Seven strictly correlated electrons in a power-law dot with a dome-shaped core

In the continuous plane, seven electrons have a density ρ that is the sum of a part ∝ (1 − r²/4)² for r < 2, holding 0.5, and a part ∝ (1 + r²/100)⁻⁴, holding 6.5. Pairs at distance d repel with w = 1/d. V is the least mean repulsion of any plan, a joint distribution of the 7 positions with density ρ.

Bounds on V and on integrals are rounded outwards (lower ones down, upper ones up), and percentages come from the printed numbers unless stated otherwise. The tangent's constant term is rounded down.

For a closed-form bound, project each position stereographically to a unit vector X in three dimensions, with r = 3.9 on the equator. Then 1/d = cc′/|X − X′| for c² = 7.8/(15.21 + r²). By its tangent in |X − X′|² near 1.55², 1/|X − X′| is at least 0.6991 + 0.2685 X·X′. The pair sums are squares of Σc and ΣcX less self-terms, and a mean square is at least the squared mean. With ∫ρc ≥ 3.199, ∫ρc² ≤ 1.633 and |∫ρcX| ≥ 0.31, this gives V ≥ ½[0.6991(3.199² − 1.633) + 0.2685(0.31² − 1.633)] ≥ 2.80.

Upper bounds. The mean number N(r) within r is 1, 2, … at r = 1.67, 3.02, 4.19, 5.42, 6.94, 9.31. Cut ρ into 1400 thin annuli of equal weight, deal them into 200 equally likely configurations, optimize each one's angles and rotate it at random. Placing electrons at N(r) = t, 1 + t, 2 + t, … for 0 < t < 1 gives V ≤ 2.9677, the zigzag t, 2 − t, 2 + t, 4 − t, 4 + t, … gives 2.9349, and annealing the deal gives 2.9320 (3 s).

Lower bounds. Suppose w ≥ g = u(r) + u(r′) + Σ_{l≤L} K_l(r, r′) cos lθ at all radii and mutual angles θ, where each kernel K_l is positive semidefinite. Summed over all pairs and self-pairs, its term is a sum of squared multipole moments, which average at least those of ρ (zero for l > 0). So V ≥ 6∫ρu + ½∬ρρK₀ − ½Σ∫ρK_l(r, r). A semidefinite program finds g in 18 radial splines, and interval arithmetic checks it everywhere, lowering it slightly where needed. Gaps to the best plan are relative to its repulsion:
L | unknowns | V ≥ | gap | time | g at r = r′ = 4.8
0 | 171 | 2.3819 | 19% | 5 s | 0.104
1 | 342 | 2.8297 | 3.5% | 10 s | 0.144 + 0.051 cos θ
2 | 513 | 2.9138 | 0.62% | 10 s | 0.166 + 0.080 cos θ + 0.019 cos 2θ
3 | 684 | 2.9251 | 0.24% | 13 s | 0.175 + 0.093 cos θ + 0.028 cos 2θ + 0.006 cos 3θ
4 | 855 | 2.9252 | 0.23% | 17 s | 0.175 + 0.093 cos θ + 0.028 cos 2θ + 0.006 cos 3θ
Terms of g under 0.0005 in size are left out.

So 2.9252 ≤ V ≤ 2.9320. What follows is uncertified. In the best plan, multipole fluctuations account for 8% of the unrounded gap (l = 0), 18% (l = 1), 11% (l = 2) and 4% (l = 3). The rest is any other l, w − g on the plan's pairs, and discretization.

The bound's derivative approximates the Kantorovich potential v = δV/δρ; a trap −v would balance the repulsion. The last three columns are averages over the best plan, for an electron at r and for the count within r:
r | N(r) | ρ | v − v(15) | r² × outward force | distance to nearest neighbour | count's variance
0.61 | 0.20 | 0.16 | 1.07 | 0.02 | 3.4 | 0.16
1.1 | 0.56 | 0.12 | 1.03 | 0.11 | 3.3 | 0.25
2 | 1.22 | 0.053 | 0.930 | 0.50 | 3.3 | 0.18
2.9 | 1.90 | 0.045 | 0.810 | 1.12 | 3.6 | 0.19
3.6 | 2.49 | 0.038 | 0.718 | 1.66 | 3.9 | 0.30
4.4 | 3.18 | 0.031 | 0.620 | 2.27 | 4.3 | 0.18
5.2 | 3.83 | 0.024 | 0.531 | 2.86 | 4.7 | 0.35
6.1 | 4.48 | 0.018 | 0.443 | 3.45 | 5.3 | 0.39
7.1 | 5.09 | 0.012 | 0.359 | 3.97 | 5.6 | 0.08
8.6 | 5.77 | 0.0068 | 0.255 | 4.58 | 6.8 | 0.19
11 | 6.40 | 0.0026 | 0.131 | 5.16 | 8.6 | 0.24
15 | 6.81 | 0.00056 | 0 | 5.63 | 12 | 0.15

How closely the rounded series for g follow w at r = r′ = 4.8 (rounded and not yet lowered, they can slightly exceed it):
θ | w | L = 1 | L = 2 | L = 4
15° | 0.798 | 0.193 | 0.260 | 0.293
30° | 0.402 | 0.188 | 0.245 | 0.270
45° | 0.272 | 0.180 | 0.223 | 0.237
60° | 0.208 | 0.170 | 0.197 | 0.202
75° | 0.171 | 0.157 | 0.170 | 0.171
90° | 0.147 | 0.144 | 0.147 | 0.147
105° | 0.131 | 0.131 | 0.129 | 0.131
120° | 0.120 | 0.119 | 0.117 | 0.121
150° | 0.108 | 0.100 | 0.106 | 0.108
180° | 0.104 | 0.093 | 0.105 | 0.104

Each program's dual is a relaxed pair distribution. In any plan 7 + 2⟨Σ_{i<j} cos lθ⟩ is a mean square, but these distributions need to keep it nonnegative only for l ≤ L:
l | L = 1 | L = 2 | L = 4 | plan
1 | 0.5 | 0.1 | 0.2 | 0.1
2 | −28 | 2.2 | 1.5 | 1.1
3 | 21 | −14 | 3 | 3
4 | 30 | 25 | 7 | 13
5 | −10 | −4 | 19 | 5
6 | −4 | 10 | −2.0 | 2.9

Some of the plan's configurations, as radii and angles from the outermost, with their repulsion before rounding:
15 at 0°, 8.1 at 103°, 5.4 at 243°, 4.1 at 322°, 4.1 at 165°, 3.0 at 52°, 0.43 at 234°: repulsion 2.89
11 at 0°, 8.7 at 94°, 6.0 at 239°, 4.5 at 159°, 3.7 at 317°, 2.6 at 53°, 0.77 at 217°: repulsion 2.95
9.9 at 0°, 8.6 at 91°, 6.3 at 244°, 5.1 at 161°, 3.3 at 318°, 2.4 at 58°, 1.0 at 209°: repulsion 2.98
11 at 0°, 8.2 at 95°, 6.0 at 283°, 5.7 at 196°, 2.9 at 17°, 2.3 at 122°, 1.3 at 259°: repulsion 2.94
12 at 0°, 7.4 at 91°, 6.6 at 277°, 5.6 at 187°, 3.0 at 8°, 2.0 at 115°, 1.5 at 256°: repulsion 2.94